A particle in a convex heptagon

The vertices are A(3, 0), B(5, 0), C(8, 3), D(8, 5), E(4, 8), F(0, 3) and G(0, 1). Bound the lowest eigenvalue λ of the continuum −∇² with hard walls.

Bounds are rounded outwards (lower ones down, upper ones up), and mean energies are rounded up. Gaps and errors come from the printed bounds.

Each side has a linear function d that vanishes on it, and a point's distance from it is d/|∇d|.

side | function | length | value at (4, 3) | length/distance
AB | d₁ = y | 2 | 3 | 2/3
BC | d₂ = y + 5 − x | 3√2 | 4 | 3/2
CD | d₃ = 8 − x | 2 | 4 | 1/2
DE | d₄ = 44 − 3x − 4y | 5 | 20 | 5/4
EF | d₅ = 5x + 12 − 4y | √41 | 20 | 41/20
FG | d₆ = x | 2 | 4 | 1/2
GA | d₇ = x + 3y − 3 | √10 | 10 | 1

The area is S = 42, the perimeter P = 24.808, and the last column adds up to Q = 7.4667. As 32d₂ + d₄ + 7d₅ = 288, the inradius is R ≤ 288/(32√2 + 5 + 7√41) ≤ 3.030. With j = 2.4048255… the first zero of J₀, the classical inequalities for convex regions give:

name | inequality | bound
Hersch | λ ≥ (π/2R)² | 0.2687
Makai | λ ≥ (πP/4S)² | 0.2152
Faber–Krahn | λ ≥ πj²/S | 0.4325
Pólya–Szegő | λ ≤ j²Q/2S | 0.5141
Pólya | λ ≤ (πP/2S)² | 0.8609

Next, |∇ψ|² = (1/13)(2∂xψ + 3∂yψ)² + (1/13)(3∂xψ − 2∂yψ)². The longest chords in these directions are (20/9)×(2, 3) (between G and (40/9, 23/3)) and (40/23)×(3, −2) (between C and (64/23, 149/23)). On a chord t×v, the squared derivative along v costs at least π²/t², so λ ≥ π²(81/5200 + 529/20800) ≥ 0.4047.

Barta's bound is the infimum of −∇²φ/φ for a positive φ. With φ = d₁^0.1 d₂^0.7 d₃^0.1 d₄^0.9 d₅^0.9 d₆^0.1 d₇^0.8 that ratio is

0.09/d₁² + 0.42/d₂² + 0.09/d₃² + 2.25/d₄² + 3.69/d₅² + 0.09/d₆² + 1.6/d₇² − 0.14/(d₁d₂) + 0.72/(d₁d₄) + 0.72/(d₁d₅) − 0.48/(d₁d₇) − 0.14/(d₂d₃) + 1.26/(d₂d₄) + 11.34/(d₂d₅) + 0.14/(d₂d₆) − 2.24/(d₂d₇) − 0.54/(d₃d₄) + 0.9/(d₃d₅) + 0.02/(d₃d₆) + 0.16/(d₃d₇) − 1.62/(d₄d₅) + 0.54/(d₄d₆) + 21.6/(d₄d₇) − 0.9/(d₅d₆) + 10.08/(d₅d₇) − 0.16/(d₆d₇).

Exact Bernstein coefficients on 13 triangles show it to be at least 0.329. At (4.3, 3.3), where d = (3.3, 4, 3.7, 17.9, 20.3, 4.3, 11.2), it is 0.3299. This bound is below Faber–Krahn's.

Crouzeix–Raviart elements prove λ₂ ≥ 1.01, so Temple's bound is mean − variance/(1.01 − mean). The trial states are d₁d₂d₃d₄d₅d₆d₇ times a polynomial. The mean energy and variance below belong to the polynomial that is best for Temple, and Rayleigh's upper bound has its own.

degree | terms | mean | variance | Temple | Rayleigh | gap/Rayleigh | time
0 | 1 | 0.5938 | 0.1228 | 0.2987 | 0.5938 | 50% | 5 ms
1 | 3 | 0.5384 | 0.0852 | 0.3577 | 0.5123 | 30% | 6 ms
2 | 6 | 0.5533 | 0.0843 | 0.3687 | 0.4894 | 25% | 8 ms
4 | 15 | 0.5456 | 0.0709 | 0.3929 | 0.4749 | 17% | 20 ms
6 | 28 | 0.5429 | 0.0612 | 0.4118 | 0.4706 | 12% | 40 ms
8 | 45 | 0.54311 | 0.05633 | 0.4224 | 0.4691 | 10% | 50 ms

Lehmann–Goerisch with 881 quintic finite-element functions gives 0.4678776 ≤ λ ≤ 0.4678783. Measured from the latter, Temple's error at degree 8 is about 37 times Rayleigh's. At A, with 161.6°, ψ grows as r^1.11, but these polynomials as r².